Proving Temple's hypothesis for ¹A′, ³A′ and ³A″ in LiHeH₂⁵⁺ (regular tetrahedron, R = 1.25 bohr)

Two electrons move in the continuum around fixed nuclei: Li, He, H(1) and H(2) form a regular tetrahedron of edge R, where R = 1.25. In atomic units Ĥ = h₁ + h₂ + 1/r₁₂, with h = −∇²/2 − 3/r_Li − 2/r_He − 1/r_H(1) − 1/r_H(2). Energies omit the nuclear repulsion, 1/1.25 + 2·2/1.25 + 2·3/1.25 + 6/1.25 = 13.6. The point group is Cs, with Li at (−0.33, 0.50, 0), He at (−0.15, −0.74, 0), H(1) at (0.64, 0, 0.63) and H(2) at (0.64, 0, −0.63). In each of the sectors ¹A′ (totally symmetric), ³A′ and ³A″ (transforming like z), the levels are E₀ ≤ E₁ ≤ …, with each multiplet counted once. How much repulsion must a bound on E₁ keep for Temple's inequality to bound E₀?

Bounds are rounded outwards (lower ones and ρ down, upper ones up). Gaps and widths come from the printed numbers, and the gaps are rounded up.

For a normalized ψ of K symmetrized correlated Gaussians, λ = ⟨Ĥ⟩ is an upper bound and r = (Ĥ − λ)ψ is the residual. If λ < ρ ≤ E₁, then (Ĥ − E₀)(Ĥ − ρ) ≥ 0, which gives Temple's E₀ ≥ λ − ‖r‖²/(ρ − λ). Even with half its kinetic energy, h is certified to stay above −13.2. So with T the electrons' kinetic energy and any s > 0, Ĥ + c ≥ (T + s)/2 for c = 26.4 + s/2. Dividing the product by Ĥ + c discounts the residual's short wavelengths, and gives the weighted bound E₀ ≥ λ − μ(ρ + c)/(ρ − λ) for a certified μ ≥ 2⟨r|(T + s)⁻¹|r⟩. Both norms are rounded up far enough to cover the rounding of λ.

The states of h below −1.19 are counted by the eigenvalues above 1 of its Birman–Schwinger kernel. Expanding that in 2024 Sturmians, with a bound on the rest, shows that eigenvalue number 30 is at most 0.952, so there are only 29: 19×a′ + 10×a″. Gaussian orbitals |i⟩ approximate those, and 5×a′ + 2×a″ more, marked °, allow for correlation. Bounds on their residuals prove h ≥ Σ eᵢ|i⟩⟨i| − 1.19(1 − P), where P projects on all 36. These are the main ones used below, with their radius about the centre of charge, their mean inverse distance from each kind of centre (which shows where they sit) and their e:

orbital | √⟨r²⟩ | ⟨1/r_Li⟩ | ⟨1/r_He⟩ | ⟨1/r_H(1)⟩ | e
1a′ | 0.753 | 2.78 | 0.96 | 0.87 | −7.869
2a′ | 0.966 | 1.25 | 1.95 | 0.89 | −5.695
3a′ | 1.15 | 0.92 | 1.00 | 1.14 | −4.427
1a″ | 1.21 | 0.92 | 0.82 | 1.03 | −4.149
4a′ | 1.7 | 0.89 | 0.63 | 0.59 | −3.169
5a′ | 1.5 | 0.90 | 0.94 | 0.67 | −2.926
6a′ | 1.7 | 0.75 | 0.74 | 0.73 | −2.755
2a″ | 1.7 | 0.77 | 0.62 | 0.75 | −2.645
3a″ | 1.8 | 0.62 | 0.72 | 0.66 | −2.522
8a′ | 2.1 | 0.65 | 0.68 | 0.50 | −2.421
9a′ | 2.5 | 0.52 | 0.52 | 0.54 | −2.145
4a″ | 2.5 | 0.51 | 0.47 | 0.52 | −2.079
8a″ | 3.3 | 0.41 | 0.38 | 0.40 | −1.473
19a′ | 4.2 | 0.32 | 0.32 | 0.33 | −1.276
20a′° | 2.1 | 1.16 | 0.83 | 0.78 | −0.851
11a″° | 2.1 | 0.99 | 0.68 | 1.08 | −0.551
24a′° | 2.0 | 2.10 | 0.89 | 0.72 | −0.277

Without repulsion a configuration has its bare energy, the sum of its e. A state with an electron outside P is only known to lie above −7.869 − 1.19 = −9.059, a ceiling on every bound from these orbitals. Bazley's projection restores part of the repulsion: by Cauchy–Schwarz, 1/r₁₂ is at least the operator that is (Q r₁₂ Q)⁻¹ on a set Q of configurations and 0 elsewhere, so that replacement lowers every level. A bound is set either by an eigenvalue of the matrix inside Q or by something left outside. Q starts from the lowest two configurations. Each later step adds the lowest one outside if that holds the bound down, and otherwise the one that gains most at that step. The first few give a certificate: with their bare energies D on a diagonal and a rounded matrix M ≥ Q r₁₂ Q, completing squares in D + M⁻¹ − x leaves as many negative ones as there are eigenvalues below x. That is done with the exact M⁻¹ and shown rounded, without terms under 0.0005, and rounding M and x can leave it a little below the table's row for the same configurations. The conclusions use each table's last row, and not these short certificates. Each table also shows how far below λ the two bounds on E₀ fall with that ρ, rounded up.

¹A′ has 24·25/2 (a′⊗a′) + 12·13/2 (a″⊗a″) = 378 configurations. With K = 256 (97 s), λ = −14.1751036, ‖r‖² = 0.356, s = 5, c = 28.9 and μ = 9.13×10⁻⁶.

added to Q | its bare energy | ρ set by | ρ | ρ − λ | Temple gap | weighted gap
nothing |  | 1a′ 2a′ | −13.564 | 0.6111036 | 0.583 | 0.0002292
(1a′)² | −7.869 − 7.869 = −15.738 | 1a′ 2a′ | −13.564 | 0.6111036 | 0.583 | 0.0002292
1a′ 2a′ | −7.869 − 5.695 = −13.564 | Q's matrix | −12.576 | 1.5991036 | 0.223 | 0.0000933
1a′ 5a′ | −7.869 − 2.926 = −10.795 | Q's matrix | −12.561 | 1.6141036 | 0.221 | 0.0000925
1a′ 8a′ | −7.869 − 2.421 = −10.290 | Q's matrix | −12.548 | 1.6271036 | 0.219 | 0.0000918
1a′ 24a′° | −7.869 − 0.277 = −8.146 | Q's matrix | −12.533 | 1.6421036 | 0.217 | 0.0000910
1a′ 6a′ | −7.869 − 2.755 = −10.624 | Q's matrix | −12.521 | 1.6541036 | 0.216 | 0.0000905
all 378 |  | Q's matrix | −12.417 | 1.7581036 | 0.203 | 0.0000856

Dropping the repulsion already gives ρ > λ. For the first three, with x = −12.563:

rows of M | rows of M⁻¹, to four decimals | diagonal of D + M⁻¹ − x
0.793  −0.204  0.006 | 1.3251  0.2498  0.0245 | −1.8499
−0.204  1.100  −0.180 | 0.2498  0.9743  0.1152 | −0.0267
0.006  −0.180  1.509 | 0.0245  0.1152  0.6763 | 2.4443

The quadratic form is about 2.444(v₃ + 0.010v₁ + 0.047v₂)² − 1.850(v₁ − 0.134v₂)² + 0.0012v₂². Outside Q nothing is below 1a′ 3a′ at −12.296, so E₁ ≥ −12.563, against the table's −12.561.

³A′ has 24·23/2 (a′⊗a′) + 12·11/2 (a″⊗a″) = 342 configurations. With K = 256 (90 s), λ = −12.739609, ‖r‖² = 0.470, s = 5, c = 28.9 and μ = 1.32×10⁻⁵.

added to Q | its bare energy | ρ set by | ρ | ρ − λ | Temple gap | weighted gap
nothing |  | 1a′ 3a′ | −12.296 | 0.443609 | 1.06 | 0.000495
1a′ 2a′ | −7.869 − 5.695 = −13.564 | 1a′ 3a′ | −12.296 | 0.443609 | 1.06 | 0.000495
1a′ 3a′ | −7.869 − 4.427 = −12.296 | Q's matrix | −11.581 | 1.158609 | 0.406 | 0.000198
1a′ 9a′ | −7.869 − 2.145 = −10.014 | Q's matrix | −11.570 | 1.169609 | 0.402 | 0.000196
3a′ 4a′ | −4.427 − 3.169 = −7.596 | Q's matrix | −11.561 | 1.178609 | 0.399 | 0.000195
1a′ 19a′ | −7.869 − 1.276 = −9.145 | Q's matrix | −11.558 | 1.181609 | 0.398 | 0.000194
3a′ 20a′° | −4.427 − 0.851 = −5.278 | Q's matrix | −11.555 | 1.184609 | 0.397 | 0.000194
all 342 |  | Q's matrix | −11.525 | 1.214609 | 0.387 | 0.000189

Dropping the repulsion already gives ρ > λ. For the first three, with x = −11.571:

rows of M | rows of M⁻¹, to four decimals | diagonal of D + M⁻¹ − x
1.356  −0.008  0.013 | 0.7375  0.0036  −0.0035 | −1.2555
−0.008  1.399  −0.263 | 0.0036  0.7296  0.0784 | 0.0046
0.013  −0.263  2.446 | −0.0035  0.0784  0.4173 | 1.9743

The quadratic form is about 1.974(v₃ − 0.002v₁ + 0.040v₂)² − 1.255(v₁ − 0.003v₂)² + 0.0015v₂². Outside Q nothing is below 1a′ 4a′ at −11.038, so E₁ ≥ −11.571, against the table's −11.570.

³A″ has 24·12 (a′⊗a″) = 288 configurations. With K = 256 (84 s), λ = −11.217709, ‖r‖² = 0.287, s = 5, c = 28.9 and μ = 3.37×10⁻⁵.

added to Q | its bare energy | ρ set by | ρ | ρ − λ | Temple gap | weighted gap
nothing |  | 1a′ 2a″ | −10.514 | 0.703709 | 0.408 | 0.000881
1a′ 1a″ | −7.869 − 4.149 = −12.018 | 1a′ 2a″ | −10.514 | 0.703709 | 0.408 | 0.000881
1a′ 2a″ | −7.869 − 2.645 = −10.514 | 1a′ 3a″ | −10.391 | 0.826709 | 0.348 | 0.000755
1a′ 3a″ | −7.869 − 2.522 = −10.391 | 1a′ 4a″ | −9.948 | 1.269709 | 0.227 | 0.000504
1a′ 4a″ | −7.869 − 2.079 = −9.948 | Q's matrix | −9.919 | 1.298709 | 0.221 | 0.000493
1a′ 8a″ | −7.869 − 1.473 = −9.342 | Q's matrix | −9.909 | 1.308709 | 0.220 | 0.000490
1a′ 11a″° | −7.869 − 0.551 = −8.420 | Q's matrix | −9.900 | 1.317709 | 0.218 | 0.000486
all 288 |  | Q's matrix | −9.873 | 1.344709 | 0.214 | 0.000477

Dropping the repulsion already gives ρ > λ. For the first three, with x = −9.92:

rows of M | rows of M⁻¹, to four decimals | diagonal of D + M⁻¹ − x
1.403  −0.135  −0.054 | 0.7190  0.0570  0.0208 | −1.3790
−0.135  1.701  0.005 | 0.0570  0.5924  0.0001 | −0.0016
−0.054  0.005  1.852 | 0.0208  0.0001  0.5406 | 0.0696

The quadratic form is about −1.379(v₁ − 0.041v₂ − 0.015v₃)² + 0.0699(v₃ + 0.013v₂)² + 0.0008v₂². Outside Q nothing is below 1a′ 4a″ at −9.948, so E₁ ≥ −9.948.

Below, E₀ is enclosed by λ and the smallest gap. Separate Ritz calculations bound E₁ from above. The width of E₀'s enclosure is given relative to the ionization energy (the ion's ground energy, from a separate trial function, less this level's upper bound: −7.864 + 14.175 = 6.311 for ¹A′, −7.864 + 12.739 = 4.875 for ³A′, −7.864 + 11.217 = 3.353 for ³A″).

sector | leading configurations of E₀ → E₁ (uncertified) | E₀ | width | E₁ | E₁ − E₀
¹A′ | (1a′)² (94%) → 1a′ 2a′ (92%) | [−14.1751892, −14.1751036] | 0.0014% | [−12.417, −12.303] | [1.758, 1.873]
³A′ | 1a′ 2a′ (over 99%) → 1a′ 3a′ (99%) | [−12.739798, −12.739609] | 0.0039% | [−11.525, −11.491] | [1.214, 1.249]
³A″ | 1a′ 1a″ (98%) → 1a′ 2a″ (96%) | [−11.218186, −11.217709] | 0.014% | [−9.873, −9.841] | [1.344, 1.378]

The second Ritz value of ψ's Gaussians, −11.468 in ³A′ and −9.746 in ³A″, is above E₁ and would be a false ρ. The lowest triplet is ³A′, as the same methods give ³A″ ≥ −11.218186.